The best order of 5 unequal ions in a linear harmonic trap

5 classical particles move on the x axis: 2 of kind A (charge q = 1, trap energy 0.5x²), 2 of kind B (charge q = 4, trap energy 0.5x²) and 1 of kind C (charge q = 9, trap energy 0.5x²). A pair at distance r adds qq′/r. Find the order in the ground state, and enclose its energy E₀.

Bounds, including the cost of other orders, are rounded outwards (lower ones down, upper ones up), and the closest rival's energy down and its slack up. Percentages come from the printed bounds.

Clusters first. Write each trap energy as kx²/2. The k total 5, so Lagrange's identity bounds the trap energy below by Σ_pairs kk′r²/10, and each pair can be minimized alone.
pair | number | energy | best r | minimum
AA | 1 | (1/10)r² + 1/r | 1.71 | 0.8772
AB | 4 | (1/10)r² + 4/r | 2.714 | 2.2104
AC | 2 | (1/10)r² + 9/r | 3.557 | 3.7954
BB | 1 | (1/10)r² + 16/r | 4.309 | 5.5699
BC | 2 | (1/10)r² + 36/r | 5.646 | 9.5639
So E₀ ≥ 42.00. The sum of a triple's three such pair energies has the minimum (certified as below) AAB 5.607 (×2), AAC 8.779 (×1), BAB 10.121 (×2), BAC 15.610 (×4), BBC 26.652 (×1). Each pair lies in 3 triples, and dividing the total by 3 gives E₀ ≥ 43.10. The 5 clusters of 4, divided by 3, give 44.88.

In a fixed order each pair energy is convex in x′ − x, so it lies above its tangent at trial positions, a constant force qq′/r². The particles then decouple. With G the net force on one from the others, minimizing kx²/2 − Gx gives E ≥ E_trial − Σ (kx − G)²/(2k) for that whole order. Take BBAAC at −3.7, −1.3, 0.2, 1, 3.8. For each later particle, a row gives the distance, the pair energy and the force on that particle.
B₁ | 2.4, 6.667, 2.778 | 3.9, 1.026, 0.263 | 4.7, 0.851, 0.181 | 7.5, 4.8, 0.64
B₂ | 1.5, 2.667, 1.778 | 2.3, 1.739, 0.756 | 5.1, 7.059, 1.384
A₃ | 0.8, 1.25, 1.563 | 3.6, 2.5, 0.694
A₄ | 2.8, 3.214, 1.148
particle | G | kx | slack
B₁ | −3.862 | −3.7 | 0.013
B₂ | −1.14 | −1.3 | 0.013
A₃ | −0.216 | 0.2 | 0.087
A₄ | 1.352 | 1 | 0.062
C₅ | 3.866 | 3.8 | 0.0022
The rows' pair energies sum to 13.344 + 11.465 + 3.75 + 3.214, and the trap adds 15.430. The minimum for BBAAC is therefore in [47.02, 47.21].

trial for BBAAC | lower | upper | gap/E₀
equal spacing 1.9 from −3.8, matched to the equilibrium | 33 | 51 | 38%
equilibrium rounded to 0.1 | 47.02 | 47.21 | 0.40%
equilibrium rounded to 0.01 | 47.1810 | 47.1837 | 0.0057%
equilibrium rounded to 0.001 | 47.183357 | 47.183370 | 2.8×10⁻⁵%
Measured from the final upper bound, the cluster bounds leave 11%, 8.7% and 4.9%.

The closest rival, BAABC, taken at −3.3, −1.4, −0.5, 0.8, 4.3, has the unbalanced forces 0.107, 0.17, −0.513, 0.406, −0.07, so it can't go below its energy less its slack, 48.033 − 0.237 = 47.796. Certifying all 16 orders (up to reflection) at their equilibria, in interval arithmetic, took 0.02 s.
rank | order | spacings | E, at least
1 | BBAAC | 2.45, 1.46, 0.88, 2.79 | 47.183367
2 | BAABC | 1.88, 0.84, 1.38, 3.46 | 48.011
3 | BABAC | 1.90, 1.34, 1.42, 2.84 | 48.20
4 | ABABC | 1.23, 1.50, 1.43, 3.44 | 51.95
5 | ABBAC | 1.20, 2.09, 1.39, 2.84 | 52.52
6 | BAACB | 1.93, 0.86, 1.95, 3.07 | 52.99
7 | AABBC | 0.82, 1.17, 2.09, 3.42 | 54.17
8 | BACAB | 2.00, 1.84, 1.84, 2.00 | 54.42
9 | ACABB | 1.62, 2.16, 1.55, 2.41 | 55.57
10 | ACBAB | 1.59, 2.87, 1.29, 1.89 | 57.29
11 | ABACB | 1.21, 1.55, 2.03, 3.03 | 57.32
12 | ABCAB | 1.16, 2.71, 1.80, 1.98 | 59.47
13 | AACBB | 0.83, 1.59, 2.81, 2.36 | 59.85
14 | AABCB | 0.81, 1.14, 2.76, 2.99 | 59.93
15 | ABBCA | 1.16, 2.05, 2.86, 1.56 | 62.02
16 | ABCBA | 1.14, 2.66, 2.66, 1.14 | 64.71
The first equilibrium's energy is at most 47.183368. So 47.183367 ≤ E₀ ≤ 47.183368, and the ground state is BBAAC. Any inequivalent order costs at least 0.82 more, about 1.7% of E₀.